Testing six moments of three qubits

X, Y, Z are Pauli matrices. Does any state have these means?
  (a) ⟨Z₂⟩ = 0.4, ⟨X₂X₃⟩ = 0.1, ⟨X₂Z₃⟩ = 0.7, ⟨Z₁X₂⟩ = −0.1, ⟨Z₁X₃⟩ = −0.2, ⟨Z₁Z₂Z₃⟩ = 0.8
  (b) ⟨Z₂⟩ = 0.2, ⟨X₂X₃⟩ = 0, ⟨X₂Z₃⟩ = 0, ⟨Z₁X₂⟩ = −0.4, ⟨Z₁X₃⟩ = 1, ⟨Z₁Z₂Z₃⟩ = 0.3
  (c) ⟨Z₂⟩ = 0.4, ⟨X₂X₃⟩ = −0.2, ⟨X₂Z₃⟩ = 0.4, ⟨Z₁X₂⟩ = 0.1, ⟨Z₁X₃⟩ = 0.9, ⟨Z₁Z₂Z₃⟩ = 0.5
  (d) ⟨Z₂⟩ = −0.4, ⟨X₂X₃⟩ = 0.8, ⟨X₂Z₃⟩ = 0.3, ⟨Z₁X₂⟩ = −0.6, ⟨Z₁X₃⟩ = −0.3, ⟨Z₁Z₂Z₃⟩ = −0.4

(a) For A = x₁ + x₂·Z₁X₃ + x₃·X₂X₃ + x₄·iY₂X₃ + x₅·iZ₂Y₃ with real x, every state has ⟨A†A⟩ = xᵀMx ≥ 0. Here Mᵢⱼ is the real part of ⟨Oᵢ†Oⱼ⟩, for the operators O in A:
  M₁₁ = 1; M₁₂ = ⟨Z₁X₃⟩; M₁₃ = ⟨X₂X₃⟩; M₁₄ = 0; M₁₅ = 0
  M₂₂ = 1; M₂₃ = ⟨Z₁X₂⟩; M₂₄ = 0; M₂₅ = −⟨Z₁Z₂Z₃⟩
  M₃₃ = 1; M₃₄ = −⟨Z₂⟩; M₃₅ = 0
  M₄₄ = 1; M₄₅ = −⟨X₂Z₃⟩
  M₅₅ = 1
With the given numbers, M = [[1, −0.2, 0.1, 0, 0], [−0.2, 1, −0.1, 0, −0.8], [0.1, −0.1, 1, −0.4, 0], [0, 0, −0.4, 1, −0.7], [0, −0.8, 0, −0.7, 1]]. No principal 2 × 2 minor is negative. Completing squares,
  10xᵀMx = (1/10)(10x₁ − 2x₂ + x₃)² + (1/10)(−4x₃ + 10x₄ − 7x₅)² + (1/15)(12x₂ − x₃ − 10x₅)² + (13/570)(19x₃ − 8x₅)² − (115/38)x₅².

The squared forms are independent, so a negative coefficient makes xᵀMx negative for some x, and no state has these means. For example, A = 2Z₁X₃ + X₂X₃ + iY₂X₃ + 2iZ₂Y₃ demands 10 + 4⟨Z₁X₂⟩ − 8⟨Z₁Z₂Z₃⟩ − 2⟨Z₂⟩ − 4⟨X₂Z₃⟩ ≥ 0, but 10 + 4·(−0.1) − 8·0.8 − 2·0.4 − 4·0.7 = −0.4.

(b) With the given numbers, M = [[1, 1, 0, 0, 0], [1, 1, −0.4, 0, −0.3], [0, −0.4, 1, −0.2, 0], [0, 0, −0.2, 1, 0], [0, −0.3, 0, 0, 1]]. Completing squares,
  10xᵀMx = 10(x₁ + x₂)² + (2/5)(−x₃ + 5x₄)² + (1/10)(−3x₂ + 10x₅)² + (1/15)(−5x₂ + 12x₃)² − (77/30)x₂².

No state has these means: A = 2 − 2Z₁X₃ − X₂X₃ − iZ₂Y₃ demands 10 − 8⟨Z₁X₃⟩ − 4⟨X₂X₃⟩ + 4⟨Z₁X₂⟩ − 4⟨Z₁Z₂Z₃⟩ ≥ 0, but 10 − 8 + 4·(−0.4) − 4·0.3 = −0.8.

(c) With the given numbers, M = [[1, 0.9, −0.2, 0, 0], [0.9, 1, 0.1, 0, −0.5], [−0.2, 0.1, 1, −0.4, 0], [0, 0, −0.4, 1, −0.4], [0, −0.5, 0, −0.4, 1]]. Completing squares,
  10xᵀMx = (2/5)(−2x₃ + 5x₄ − 2x₅)² + (1/10)(10x₁ + 9x₂ − 2x₃)² + (1/190)(19x₂ + 28x₃ − 50x₅)² + (1/2185)(92x₃ + 137x₅)² − (307/23)x₅².

No state has these means: A = 2 − 2Z₁X₃ − iZ₂Y₃ demands 9 − 8⟨Z₁X₃⟩ − 4⟨Z₁Z₂Z₃⟩ ≥ 0, but 9 − 8·0.9 − 4·0.5 = −0.2.

(d) With the given numbers, M = [[1, −0.3, 0.8, 0, 0], [−0.3, 1, −0.6, 0, 0.4], [0.8, −0.6, 1, 0.4, 0], [0, 0, 0.4, 1, −0.3], [0, 0.4, 0, −0.3, 1]]. Completing squares,
  10xᵀMx = (1/10)(10x₁ − 3x₂ + 8x₃)² + (2/45)(−9x₂ + 9x₃ + 10x₄)² + (1/10)(4x₂ − 3x₄ + 10x₅)² + (13/30)(3x₂ + 4x₄)² − (41/18)x₄².

No state has these means: A = 2 − 2Z₁X₃ − 4X₂X₃ + 2iY₂X₃ + iZ₂Y₃ demands 29 − 8⟨Z₁X₃⟩ − 16⟨X₂X₃⟩ + 16⟨Z₁X₂⟩ + 4⟨Z₁Z₂Z₃⟩ + 16⟨Z₂⟩ − 4⟨X₂Z₃⟩ ≥ 0, but 29 − 8·(−0.3) − 16·0.8 + 16·(−0.6) + 4·(−0.4) + 16·(−0.4) − 4·0.3 = −0.2.